A particle in a polyiamond of 33 triangles

·· ·· ▲A ▼B ▲C ▼D ▲E ▼F ··
▼G ▲H ▼I ▲J ▼K ▲L ▼M ▲N ▼O
▲P ▼Q ▲R ▼S ▲T ▼U ▲V ▼W ··
▼X ▲Y ▼Z ▲a ▼b ▲c ▼d ▲e ▼f
·· ·· ·· ·· ·· ▼g ·· ·· ··

These equilateral triangles of side 1 are joined along their common edges. Bound the lowest eigenvalue λ₁ of the continuum −∇² with hard walls. How much must be known about the higher levels?

Bounds are rounded outwards (lower ones down, upper ones up), and the tabulated levels μ are rounded down and Ritz values up. Gaps come from the printed bounds.

The area is 33√3/4, so Faber–Krahn gives λ₁ ≥ 1.271. Along the three lattice directions, chord lengths ℓ are at most (5, 4, 4) in I, J, K, L, b, c and d; (4, 4, 4) in S, T, U and V; (5, 4, 3) in H, M, N, Z and a. Each chord costs at least π²/ℓ², |∇ψ|² is 2/3 of the three squared derivatives' sum, and no triangle, listed or not, has a smaller Σ1/ℓ² than the first, so λ₁ ≥ (2π²/3)(1/25 + 1/16 + 1/16) ≥ 1.085.

Crouzeix–Raviart functions are linear on each triangle and match only at edge midpoints. Their lowest level μ obeys μu = 16u − 4s, where s sums u over the other edges of an edge's two triangles. By Collatz–Wielandt, the largest s/u for any positive u on the 40 inner edges bounds μ from below:

edge | u | s | s/u ≤
AB | 20 | 39 + 33 = 72 | 3.600
AI | 39 | 20 + 51 + 72 = 143 | 3.667
BC | 33 | 20 + 34 + 64 = 118 | 3.576
CD | 34 | 33 + 64 + 27 = 124 | 3.648
CK | 64 | 33 + 34 + 84 + 83 = 234 | 3.657
DE | 27 | 34 + 20 + 45 = 99 | 3.667
EF | 20 | 27 + 45 = 72 | 3.600
EM | 45 | 27 + 20 + 71 + 46 = 164 | 3.645
GH | 27 | 51 + 46 = 97 | 3.593
HI | 51 | 39 + 27 + 46 + 72 = 184 | 3.608
HQ | 46 | 27 + 51 + 32 + 58 = 168 | 3.653
IJ | 72 | 39 + 51 + 84 + 89 = 263 | 3.653
JK | 84 | 64 + 72 + 89 + 83 = 308 | 3.667
JS | 89 | 72 + 84 + 80 + 91 = 327 | 3.675
KL | 83 | 64 + 84 + 71 + 86 = 305 | 3.675
LM | 71 | 45 + 83 + 86 + 46 = 260 | 3.662
LU | 86 | 83 + 71 + 89 + 73 = 316 | 3.675
MN | 46 | 45 + 71 + 21 + 30 = 167 | 3.631
NO | 21 | 46 + 30 = 76 | 3.620
NW | 30 | 46 + 21 + 42 = 109 | 3.634
PQ | 32 | 46 + 12 + 58 = 116 | 3.625
PX | 12 | 32 + 11 = 43 | 3.584
QR | 58 | 46 + 32 + 80 + 55 = 213 | 3.673
RS | 80 | 89 + 58 + 55 + 91 = 293 | 3.663
RZ | 55 | 58 + 80 + 28 + 35 = 201 | 3.655
ST | 91 | 89 + 80 + 89 + 76 = 334 | 3.671
TU | 89 | 86 + 91 + 76 + 73 = 326 | 3.663
Tb | 76 | 91 + 89 + 45 + 52 = 277 | 3.645
UV | 73 | 86 + 89 + 42 + 51 = 268 | 3.672
VW | 42 | 30 + 73 + 51 = 154 | 3.667
Vd | 51 | 73 + 42 + 43 + 28 = 186 | 3.648
XY | 11 | 12 + 28 = 40 | 3.637
YZ | 28 | 55 + 11 + 35 = 101 | 3.608
Za | 35 | 55 + 28 + 45 = 128 | 3.658
ab | 45 | 76 + 35 + 52 = 163 | 3.623
bc | 52 | 76 + 45 + 43 + 26 = 190 | 3.654
cd | 43 | 51 + 52 + 26 + 28 = 157 | 3.652
cg | 26 | 52 + 43 = 95 | 3.654
de | 28 | 51 + 43 + 8 = 102 | 3.643
ef | 8 | 28 | 3.500

So μ ≥ 16 − 4×305/83 = 108/83, from KL. Liu's bound 1/λ₁ ≤ 1/μ + (0.1893h)² allows for what such functions miss on triangles of side h. With h = 1 it gives λ₁ ≥ 1.243. From above, take a continuous piecewise linear ψ with these values on the lattice with h = 1/2, where dots lie on the wall:

             ·   ·   ·   ·   ·   ·   ·
           ·   5   6   7   5   2   ·
 ·   ·   ·   7  11  13  11   7   ·   ·   ·
   ·   3   8  14  17  16  13   7   2   ·
     ·   8  14  18  19  17  11   5   ·
   ·   5  11  16  18  17  13   7   ·
 ·   3   7  11  14  14  12   8   ·   ·   ·
   ·   3   5   7   8   8   6   3   0   ·
     ·   ·   ·   ·   ·   3   ·   ·   ·
                       ·   ·
                         ·

With Σψ² = 5341 and Σψψ′ = 14471 over neighbouring pairs, λ₁ ≤ 32(16023 − 14471)/(16023 + 14471) ≤ 1.629. On finer meshes, the same two methods give:

h | edges | μ | lower | upper | gap/upper | time
1/2 | 179 | 1.4725 | 1.453 | 1.618 | 10% | 10 ms
1/4 | 754 | 1.5096 | 1.504 | 1.560 | 3.6% | 30 ms
1/8 | 3092 | 1.523 | 1.521 | 1.542 | 1.4% | 60 ms
1/16 | 12520 | 1.5284 | 1.5280 | 1.5354 | 0.48% | 0.7 s (also bounding λ₂ to λ₅)

The finest mesh also proves λ₂ ≥ ρ = 3.5. For a normalized trial state u of energy Λ < ρ and a field σ with div σ = −Λu, let η² = ∫|σ − ∇u|². Lehmann–Goerisch gives 1/λ₁ ≤ 1/Λ + ρη²/(Λ²(ρ − Λ)).

degree | triangles | η² | lower | upper Λ | gap/upper | time
2 | 132 | 0.013 | 1.518 | 1.541 | 1.5% | 20 ms
4 | 132 | 0.0030 | 1.5282 | 1.5336 | 0.35% | 20 ms
2 | 252, graded | 0.00185 | 1.5300 | 1.53333 | 0.22% | 10 ms
4 | 372, graded | 1.44×10⁻⁵ | 1.531662 | 1.5316886 | 0.0017% | 40 ms

Keep degree 4 without grading, whose lowest Ritz values are 1.5336, 3.521, 4.110 and 6.060. With n states, ρ must bound level n + 1 and exceed the n-th of these.

n | source of ρ | ρ | λ₁ ≥ | gap/1.5336
1 | two equal discs (Krahn–Szegő) | 2.54 | 1.5260 | 0.50%
1 | h = 1/2 | 3.24 | 1.5279 | 0.37%
1 | h = 1/4 | 3.42 | 1.5281 | 0.36%
1 | h = 1/16 | 3.50 | 1.5282 | 0.35%
2 | h = 1/16 | 4.09 | 1.5287 | 0.32%
4 | h = 1/16 | 7.19 | 1.5297 | 0.25%